Replacing the long-range repulsion in a C₁₂H₁₂ non-Kekulé diradical with one square by a short-range lower bound

The molecule is C₁₂H₁₂, with the SMILES [CH2]C(=C)C=CC=C1C(=C)C=C1[CH2]. Its 12 carbons, numbered in that order, have one π orbital each, and the 12 bonds are 1–2–3, 4–5–6–7–8–9, 10–11–12, 2–4, 7–11 and 8–10. The Hamiltonian is H = −t Σ hᵢⱼ + U Σ nᵢ↑nᵢ↓ + Σ Vᵢⱼ(nᵢ − 1)(nⱼ − 1), where hᵢⱼ = Σσ (c†ᵢσ cⱼσ + h.c.) hops along a bond. Here t = 2.4 eV and U = 11.26 eV. The geometry is idealized as flat, with bonds of 1.4 Å, regular rings, radial bonds from the rings and 120° angles in the chains; 1–2–4–5, 2–4–5–6, 4–5–6–7 and 5–6–7–11 are trans. The last sum has each pair of atoms once. At r Å apart, Vᵢⱼ is Ohno's form U/√(1 + (Ur/14.4)²) rounded to 0.01 eV, which at the shortest distances gives 7.59 eV at 1.40 Å, 6.11 eV at 1.98 Å and 5.25 eV at 2.425 Å.

E₀ is the lowest energy of this finite Pariser–Parr–Pople model with 12 π electrons. How much of the repulsion can a short-range model keep, while staying below it as an operator?

Bounds are rounded outwards (lower ones down, upper ones up), and the uniform repulsion W is rounded down. Errors come from the printed numbers.

Up to one-body terms the repulsion is ½Σᵢⱼ Vᵢⱼnᵢnⱼ, with Vᵢᵢ = U. Some of its rows are:
atom 1: 11.26, 7.59, 5.25, 5.25, 3.67, 2.87, 2.31, 2.10, 2.15, 1.79, 1.91, 1.74
atom 2: 7.59, 11.26, 7.59, 7.59, 5.25, 3.67, 2.87, 2.60, 2.69, 2.13, 2.27, 2.00
atom 3: 5.25, 7.59, 11.26, 5.25, 4.68, 3.28, 2.77, 2.68, 2.98, 2.15, 2.19, 1.89
atom 4: 5.25, 7.59, 5.25, 11.26, 7.59, 5.25, 3.67, 3.08, 2.99, 2.50, 2.79, 2.44
atom 5: 3.67, 5.25, 4.68, 7.59, 11.26, 7.59, 5.25, 4.30, 4.06, 3.24, 3.60, 2.93
atom 6: 2.87, 3.67, 3.28, 5.25, 7.59, 11.26, 7.59, 4.99, 3.98, 3.98, 4.99, 3.98

Put xᵢ = nᵢ − 1, so that Σxᵢ = 0; all eigenvalues below are on such neutral vectors. If V − W is positive semidefinite on them, dropping ½x·(V − W)x can only lower the energy. This is Onsager's argument, and it leaves the repulsion W and a one-body potential. The simpler model's ground state, tried in the full H, also gives an upper bound. A uniform on-site W can be as large as V's least eigenvalue, 1.709 eV, whose charge pattern is (0.01, −0.04, 0.04, 0.05, −0.13, 0.30, −0.57, 0.47, −0.14, −0.31, 0.46, −0.15). With W = 1.7 eV, the dropped term's mean in H's numerical ground state is spread over V's eigenvectors as follows.

eigenvalue v | ⟨x²⟩ along it | ½(v − 1.7)⟨x²⟩
1.709 | 0.6502 | 0.003
2.140 | 0.6225 | 0.137
2.725 | 0.5262 | 0.270
2.800 | 0.5519 | 0.304
3.798 | 0.4562 | 0.479
5.637 | 0.2817 | 0.555
5.867 | 0.2344 | 0.488
6.208 | 0.2466 | 0.556
10.660 | 0.1241 | 0.556
11.324 | 0.1140 | 0.549
23.902 | 0.0432 | 0.480

A small semidefinite program then chooses, for each of three ranges, a W that is positive semidefinite on neutral vectors and makes that mean nearly least, and V − W ⪰ 0 is checked exactly after rounding. The longest-ranged W is not shown. The table has each entry where some W isn't 0.

atom or pair | V | W on-site | W up to one bond
1 | 11.26 | 5.89 | 4.98
2 | 11.26 | 0.14 | 4.70
3 | 11.26 | 4.36 | 5.67
4 | 11.26 | 3.18 | 4.00
5 | 11.26 | 1.63 | 3.49
6 | 11.26 | 2.33 | 4.02
7 | 11.26 | 1.47 | 3.66
8 | 11.26 | 0.14 | 4.28
9 | 11.26 | 5.52 | 6.15
10 | 11.26 | 3.97 | 3.69
11 | 11.26 | 0.14 | 3.89
12 | 11.26 | 5.41 | 6.63
1–2 | 7.59 | 0 | 1.62
2–3 | 7.59 | 0 | 1.77
2–4 | 7.59 | 0 | 1.42
4–5 | 7.59 | 0 | 0.84
5–6 | 7.59 | 0 | 1.06
6–7 | 7.59 | 0 | 1.01
7–8 | 7.59 | 0 | 1.01
7–11 | 7.59 | 0 | 0.98
8–9 | 7.59 | 0 | 2.26
8–10 | 7.59 | 0 | 1.01
10–11 | 7.59 | 0 | 0.79
11–12 | 7.59 | 0 | 2.14

Each interacting model's energy is certified by Barta's inequality in Lieb's cone of spin-reflection-positive states, in about 16 s. The best determinant found, which breaks spin symmetry with |n↑ − n↓| up to 0.72, gives −22.299 eV, which is 1.375 eV above the last row's upper bound. Errors are measured from that bound, as shares of this correlation energy.

W | largest eigenvalue of V − W | dropped term's mean in H's state | Σ⟨nᵢ↑nᵢ↓⟩ in the simpler model | E₀ ≥ | E₀ ≤ | lower bound's error
none (Hartree) | 23.90 | 7.648 | degenerate | −33.427 | – | 709%
uniform on-site | 22.20 | 4.377 | 2.44 | −28.982 | −22.407 | 386%
on-site | 21.45 | 2.951 | 2.19 | −27.162 | −22.945 | 254%
up to one bond | 16.69 | 1.546 | 2.10 | −25.395 | −23.451 | 125%
up to two bonds | 9.14 | 0.541 | 1.98 | −24.245 | −23.641 | 42%
all of V | 0.00 | 0.000 | 1.93 | −23.675 | −23.674 | –

Cutting V off in the fluctuations x, while keeping the one-body potential, isn't safe. Taking U alone or U and the bonds' Vᵢⱼ as W leaves least eigenvalues of −9.55 and −10.16 eV in V − W, and gives energies of about −13.858 and −32.383 eV, the first of which is above E₀.